Ising model on the square-kagome lattice, with J₁, J₂, J₃, J₄ and h

The infinite square-kagome lattice has sites (−1,−1), (1,−1), (−1,1), (1,1) of type A and (3,0), (0,3) of type B, repeated with periods (6,0) and (0,6), with metric R² = x² + y². Each site has a spin σ = ±1, and H = Σ J σᵢσⱼ − Σ h σᵢ, counting each pair once, with couplings labelled by symmetry class.

class | R² | example | pairs per site
1 | 4 | (−1,1) to (1,1), A–A | 2/3
2 | 5 | (1,1) to (3,0), A–B | 4/3
3 | 8 | (−1,−1) to (1,1), A–A | 1/3
4 | 16 | (1,1) to (5,1), A–A | 2/3

Bound the ground-state energy per site, E₀, for (J₁, J₂, J₃, J₄, h) = (3, −3, 3, −2, 1), (4, 3, 4, 2, 1), (20, 9, 22, 20, 17), (3, −1, 1, −3, 4), (3, 3, 1, −1, 6) and (12, 11, 6, 2, 38).

With spatial averages M = ⟨σ⟩ and C = ⟨σᵢσⱼ⟩, the energy per site is E = (2/3)J₁C₁ + (4/3)J₂C₂ + (1/3)J₃C₃ + (2/3)J₄C₄ − (2/3)hM_A − (1/3)hM_B. An inequality that holds in every state of a small cluster can be averaged over all the cluster's symmetry images. That makes it a linear constraint on these moments in any configuration, periodic or not. Below, a, b, c, … are the values on a cluster's sites, in order, and brackets give the classes of their pairs. Each step adds a constraint that the last optimum violates, and minimizes E again. The steps were picked from a wider search, with the final certificate known.

For (3, −3, 3, −2, 1), E = −(2/3)M_A − (1/3)M_B + 2C₁ − 4C₂ + C₃ − (4/3)C₄. Term by term, E ≥ −28/3 at the moments (M_A, M_B, C₁, C₂, C₃, C₄) = (1, 1, −1, 1, −1, 1).
On the pair a (−1,−1), b (1,1) [types AA; in class 3], L₁ = ⟨(1−a)(1−b)⟩ = 1 − 2M_A + C₃ ≥ 0. It was −2 at the last optimum; now linear programming gives E ≥ −26/3 at (0, 1, −1, 1, −1, 1).
On (3,0), (1,1) [types BA; in class 2], L₂ = ⟨(1−a)(1+b)⟩ = 1 + M_A − M_B − C₂ ≥ 0. It was −1; now E ≥ −25/3 at (0, 0, −1, 1, −1, 1).
On the triangle a (1,−1), b (3,0), c (1,1) [types ABA; ac in class 1; ab, bc in 2], ⟨(a−b+c)²⟩ = 3 + 2C₁ − 4C₂ ≥ 1, as the sum is odd, so L₃ = 1 + C₁ − 2C₂ ≥ 0. It was −2; now E ≥ −14/3 at (0, 1, −1, 0, −1, 1).
On (1,−1), (−1,1), (1,1) [types AAA; ac, bc in 1; ab in 3], (a+b+c)² ≥ 1 gives L₄ = 1 + 2C₁ + C₃ ≥ 0. It was −2; now E ≥ −9/2 at (0, 1/2, 0, 1/2, −1, 1).
The certificate is E + 9/2 = (1/2)L₁ + (1/3)L₂ + (11/6)L₃ + (1/12)L₄ + (5/12)(1 + C₃) + (4/3)(1 − C₄), in which no term is negative. From above, a search of periodic cells suggests σ = −1 only where 2x + y ≡ 1 mod 4 (12-site cell). Per cell 4 of 8, 4 of 16, 4 of 4 and 0 of 8 pairs are antiparallel, which matches the optimum, so E₀ = −9/2.
Relative to the ordering energy (a uniformly random configuration’s energy minus this one’s), 9/2, the gap went 107%, 93%, 85%, 3.7%, 0, and dropping one constraint reopens it to 19% (L₁), 3.7% (L₂), 63% (L₃) or 3.7% (L₄). For general couplings the multipliers are h/2 on L₁, h/3 on L₂, (−4J₂ − h)/6 on L₃, (4J₁ + 4J₂ + h)/12 on L₄, (4J₃ − 4J₁ − 4J₂ − 7h)/12 on (1 + C₃) and −2J₄/3 on (1 − C₄). Varying h alone, the proof holds for 0 ≤ h ≤ 12/7.

For (4, 3, 4, 2, 1), E = −(2/3)M_A − (1/3)M_B + (8/3)C₁ + 4C₂ + (4/3)C₃ + (4/3)C₄. With L₁ to L₄, E ≥ −23/3 at (1, 1, −1, −1, 1, −1).
On the sites of L₂, L₅ = ⟨(1−a)(1−b)⟩ = 1 − M_A − M_B + C₂ ≥ 0. It was −2; now E ≥ −7 at (1, −1, −1, −1, 1, −1).
On the sites of L₃, (a+b+c)² ≥ 1 gives L₆ = 1 + C₁ + 2C₂ ≥ 0. It was −2; now E ≥ −29/6 at (0, 1/2, 0, −1/2, −1, −1).
On (3,0), (1,1), (5,1) [types BAA; ab, ac in 2; bc in 4], (a+b+c)² ≥ 1 gives L₇ = 1 + 2C₂ + C₄ ≥ 0. It was −1; now E ≥ −7/2 at (0, 1/2, 0, −1/2, −1, 0).
The certificate is E + 7/2 = (1/6)L₁ + (13/12)L₄ + (1/3)L₅ + (1/2)L₆ + (4/3)L₇ + (1/12)(1 + C₃). Take σ = −1 only at (0,−3), (−1,1), (1,1), (−1,5), (1,5), with periods (6,6), (6,−6) (12-site cell). Per cell 4 of 8, 12 of 16, 4 of 4 and 4 of 8 pairs are antiparallel, which matches the optimum, so E₀ = −7/2.
Relative to the ordering energy, 7/2, the gap went 119%, 100%, 38%, 0, and dropping one constraint reopens it to 9.5% (L₁), 62% (L₄), 4.8% (L₅), 24% (L₆) or 38% (L₇). As C₂ = −1/2 − (1/4)L₄ + (1/2)L₆ + (1/4)(1 + C₃), any configuration within ε of E₀ has −1/2 − (3/13)ε ≤ C₂ ≤ −1/2 + 3ε.

For (20, 9, 22, 20, 17), E = −(34/3)M_A − (17/3)M_B + (40/3)C₁ + 12C₂ + (22/3)C₃ + (40/3)C₄. With L₁ to L₇, E ≥ −92/3 at (1, 0, −1, 0, 1, −1).
On (1,1), (5,1) [types AA; in class 4], L₈ = ⟨(1−a)(1−b)⟩ = 1 − 2M_A + C₄ ≥ 0. It was −2; now E ≥ −79/3 at (0, 1, 0, 0, −1, −1).
The certificate is E + 79/3 = (2/3)L₁ + (20/3)L₄ + (17/3)L₅ + (19/6)L₇ + (13/6)L₈ + 8(1 + C₄). Take σ = −1 only at (1,−1), (1,1), (−1,5), (−1,7), with periods (6,0), (0,12) (12-site cell). Per cell 4 of 8, 8 of 16, 4 of 4 and 8 of 8 pairs are antiparallel, which matches the optimum, so E₀ = −79/3.
Relative to the ordering energy, 79/3, the gap went 16%, 0, and dropping one constraint reopens it to 51% (L₄), 12% (L₇) or 16% (L₈). Dropping just L₁ or L₅ costs nothing. The simpler choice of σ = −1 only where x + y ≡ 1, 2 mod 3 (6-site cell) has moments (0, 1, −1, 0, 1, −1), so the certificate's nonzero term is L₁ = 2, and it lies (2/3)·2 = 4/3 above the lower bound.

For (3, −1, 1, −3, 4), E = −(8/3)M_A − (4/3)M_B + 2C₁ − (4/3)C₂ + (1/3)C₃ − 2C₄. With L₁ to L₈, E ≥ −19/3 at (1, 0, −1, 0, 1, 1).
On (−1,1), (1,1) [types AA; in class 1], L₉ = ⟨(1−a)(1−b)⟩ = 1 − 2M_A + C₁ ≥ 0. It was −2; now E ≥ −49/9 at (1/3, 1, −1/3, 1/3, −1/3, 1).
On the square a (−1,−1), b (1,−1), c (−1,1), d (1,1) [types AAAA; ab, ac, bd, cd in 1; ad, bc in 3], ⟨(a+b+c+d−1)²⟩ = 5 − 8M_A + 8C₁ + 4C₃ ≥ 1, so L₁₀ = 1 − 2M_A + 2C₁ + C₃ ≥ 0. It was −2/3; now E ≥ −16/3 at (1/2, 1, 0, 1/2, 0, 1).
The certificate is E + 16/3 = (1/6)L₁ + (2/3)L₃ + L₉ + (1/6)L₁₀ + (4/3)(1 − M_B) + 2(1 − C₄). Take σ = −1 only at (1,1), (5,1), (1,5), (5,5), with periods (12,0), (0,12) (24-site cell). Per cell 8 of 16, 8 of 32, 4 of 8 and 0 of 16 pairs are antiparallel, which matches the optimum, so E₀ = −16/3.
Relative to the ordering energy, 16/3, the gap went 19%, 2.1%, 0, and dropping one constraint reopens it to 6.3% (L₁), 6.3% (L₉) or 2.1% (L₁₀). Dropping just L₃ costs nothing. For general couplings the multipliers are (J₃ + h − 2J₁ − 2J₂)/6 on L₁, −2J₂/3 on L₃, (h − J₃)/3 on L₉, (2J₁ + 2J₂ + J₃ − h)/6 on L₁₀, h/3 on (1 − M_B) and −2J₄/3 on (1 − C₄). Varying h alone, the proof holds for 3 ≤ h ≤ 5. Below 3 the structure is beaten by σ = −1 only where x + y ≡ 0 mod 4 (12-site cell), with moments (0, 1, −1, 0, 1, 1). Above 5 it is beaten by σ = +1 everywhere, with moments (1, 1, 1, 1, 1, 1).

For (3, 3, 1, −1, 6), E = −4M_A − 2M_B + 2C₁ + 4C₂ + (1/3)C₃ − (2/3)C₄. With L₁ to L₁₀, E ≥ −14/3 at (1/2, 0, 0, −1/2, 0, 1).
The certificate is E + 14/3 = (1/6)L₁ + 2L₅ + L₆ + (2/3)L₉ + (1/6)L₁₀ + (2/3)(1 − C₄). Take σ = −1 only at (0,−3), (6,−3), (−3,0), (1,1), (5,1), (1,5), (5,5), (−3,6), with periods (12,0), (0,12) (24-site cell). Per cell 8 of 16, 24 of 32, 4 of 8 and 0 of 16 pairs are antiparallel, which matches the optimum, so E₀ = −14/3.
Relative to the ordering energy, 14/3, dropping one constraint reopens the gap to 7.1% (L₁), 79% (L₅), 36% (L₆), 14% (L₉) or 2.4% (L₁₀). As M_B = (1/2)L₁ − L₅ + (1/2)L₆ + (1/2)L₉ − (1/2)L₁₀, any configuration within ε of E₀ has −3ε ≤ M_B ≤ 3ε.

For (12, 11, 6, 2, 38), E = −(76/3)M_A − (38/3)M_B + 8C₁ + (44/3)C₂ + 2C₃ + (4/3)C₄. With L₁ to L₁₀, E ≥ −20 at (1/2, 0, 0, −1/2, 0, 0).
The certificate is E + 20 = (38/3)L₅ + L₆ + (4/3)L₈ + 3L₉ + 2L₁₀. Take σ = −1 only where x + y ≡ 1, 2 mod 3 (6-site cell). Per cell 4 of 4, 4 of 8, 0 of 2 and 4 of 4 pairs are antiparallel, and the moments are (0, 1, −1, 0, 1, −1), so E₀ = −20.
Relative to the ordering energy, 20, dropping one constraint reopens the gap to 107% (L₅), 1.7% (L₈), 15% (L₉) or 6.7% (L₁₀). Dropping just L₆ costs nothing.

The searches whose results were kept took 0.4 s.